Partition function of an Ising spin glass on a prism over an 8-gon

Spins σ = ±1 on sites a to p have H = −ΣJσσ′ over 24 bonds.
J = 1: bc, ef, em, fg, fn, jk, mn, no
J = −1: cd, go, ij, op
J = 2: ab, ai, de, dl, kl, lm
J = −2: ah, bj, ck, gh, hp, ip
Bound ln Z at kT = 3.

Bounds are rounded outwards (lower ones down, upper ones up), and the gaps between them come from the printed numbers.

As a trial state, keep only the tree ab, ai, bj, ck, de, dl, ef, fn, gh, go, hp, ip, jk, kl, lm. Correlations multiply along it, with t₁ = tanh(1/3) = 0.3215 and t₂ = tanh(2/3) = 0.5828, so the other bonds' J⟨σσ⟩ are: ah via ip, −2t₂³; bc via jk, t₁t₂²; cd via kl, t₂³; em via dl, t₂³; fg via edlkjbaiph, t₁²t₂⁹; ij via ab, t₂³; mn via ldef, t₁²t₂³; no via fedlkjbaiphg, −t₁⁴t₂⁹; op via gh, t₁t₂². Gibbs–Bogoliubov adds (2t₁t₂² + t₂³ + t₁²t₂³ + t₁²t₂⁹ − t₁⁴t₂⁹)/T to 16 ln 2 + 11 ln cosh(2/3) + 4 ln cosh(1/3), so ln Z ≥ 13.736. Retuning the tree's correlations gives 13.855, with dl moving most, to 0.77.

If a random tree contains each bond with probability ρ, then H is the mean of tree models with couplings J/ρ, and convexity bounds ln Z from above. With the two trees
ah, ai, bc, bj, cd, de, ef, em, gh, go, hp, ij, jk, lm, no
ab, ai, bj, ck, de, dl, fg, fn, gh, hp, ip, kl, lm, mn, op
equally likely, ln Z ≤ 16 ln 2 + 3 ln cosh(4/3) + 12 ln cosh(2/3) ≤ 15.703. Weighting all spanning trees by Π|J| makes ρ = |J| times the effective resistance: it runs from about 0.48 on em to about 0.75 on gh. The unrounded values give 15.614.

Any n sites can hold Σρ ≤ n − 1, and within that limit the best ρ evens out |J|/ρ. Taking the densest part each time, and then contracting it, gives the bonds among a, h, i, p, with Σ|J| = 8 for three tree bonds; then ab, bj, ij, with Σ|J| = 5 for two tree bonds; then the bonds among c, d, e, k, l, m, with Σ|J| = 12 for five tree bonds; then the rest, with Σ|J| = 11 for five tree bonds. So ln Z ≤ 16 ln 2 + 3 ln cosh(8/9) + 2 ln cosh(5/6) + 5 ln cosh(4/5) + 5 ln cosh(11/15) ≤ 15.466, whatever the signs.

Splitting Z by the relative signs of some spins merges them into one, which feels the sum of their fields. Each line bounds one branch's ln Z with its own best ρ, after any constant ΣJσσ′/T among the merged spins.
h = i: field −2g − j − 4p; 15 ln 2 + ln cosh(4/3) + 5 ln cosh(4/5) + 8 ln cosh(2/3) ≤ 14.219
h = −i: field −4a − 2g + j; 15 ln 2 + ln cosh(4/3) + 2 ln cosh(5/6) + 5 ln cosh(4/5) + 5 ln cosh(2/3) + ln cosh(1/3) ≤ 14.277
h = i = b: field 2a + c − 2g − 3j − 4p; 14 ln 2 + ln cosh(4/3) + ln cosh(1) + 5 ln cosh(4/5) + 5 ln cosh(11/15) + ln cosh(2/3) ≤ 13.746
h = i = −b: field −2a − c − 2g + j − 4p; 14 ln 2 + ln cosh(4/3) + 5 ln cosh(4/5) + 7 ln cosh(2/3) ≤ 13.318
h = −i = b: field −2a + c − 2g − j; 14 ln 2 + 5 ln cosh(4/5) + 2 ln cosh(2/3) + 5 ln cosh(3/5) + ln cosh(1/3) ≤ 12.479
h = −i = −b: field −6a − c − 2g + 3j; 14 ln 2 + ln cosh(2) + ln cosh(1) + 5 ln cosh(4/5) + 5 ln cosh(2/3) + ln cosh(1/3) ≤ 14.009
The table sums Z over these branches and those of further splits, giving each its own retuned tree for the lower bound. The spins are picked greedily for the upper bound, in an untimed search. Gaps are relative to ln Z − 16 ln 2, which by enumeration is 3.265.
spins merged | ln Z ≥ | ln Z ≤ | gap | time
hi | 14.084 | 14.942 | 26% | 0.2 s
hib | 14.093 | 14.920 | 25% | 0.3 s
hibk | 14.141 | 14.859 | 22% | 0.5 s
hibkd | 14.204 | 14.743 | 17% | 0.8 s
hibkdf | 14.265 | 14.618 | 11% | 1 s
hibkdfo | 14.324 | 14.457 | 4.1% | 2 s
hibkdfom | 14.354 | 14.355 | 0.031% | 0.5 s

Of eight rings of 4 bonds, ahpi and fgon are frustrated. Enumeration gives the levels −30 (×4), −28 (×10), −26 (×24), −24 (×60), … and ln Z = 14.355. Bethe's choice ρ = 1 gives 14.235, which the bounds already show to be too low. At other temperatures, without branching, ln Z is bounded as follows.
T | tree ≥ | exact | reweighted ≤
12 | 11.25 | 11.30 | 11.39
6 | 11.76 | 11.92 | 12.27
3/2 | 21.85 | 22.36 | 25.31
3/4 | 41.40 | 41.58 | 48.73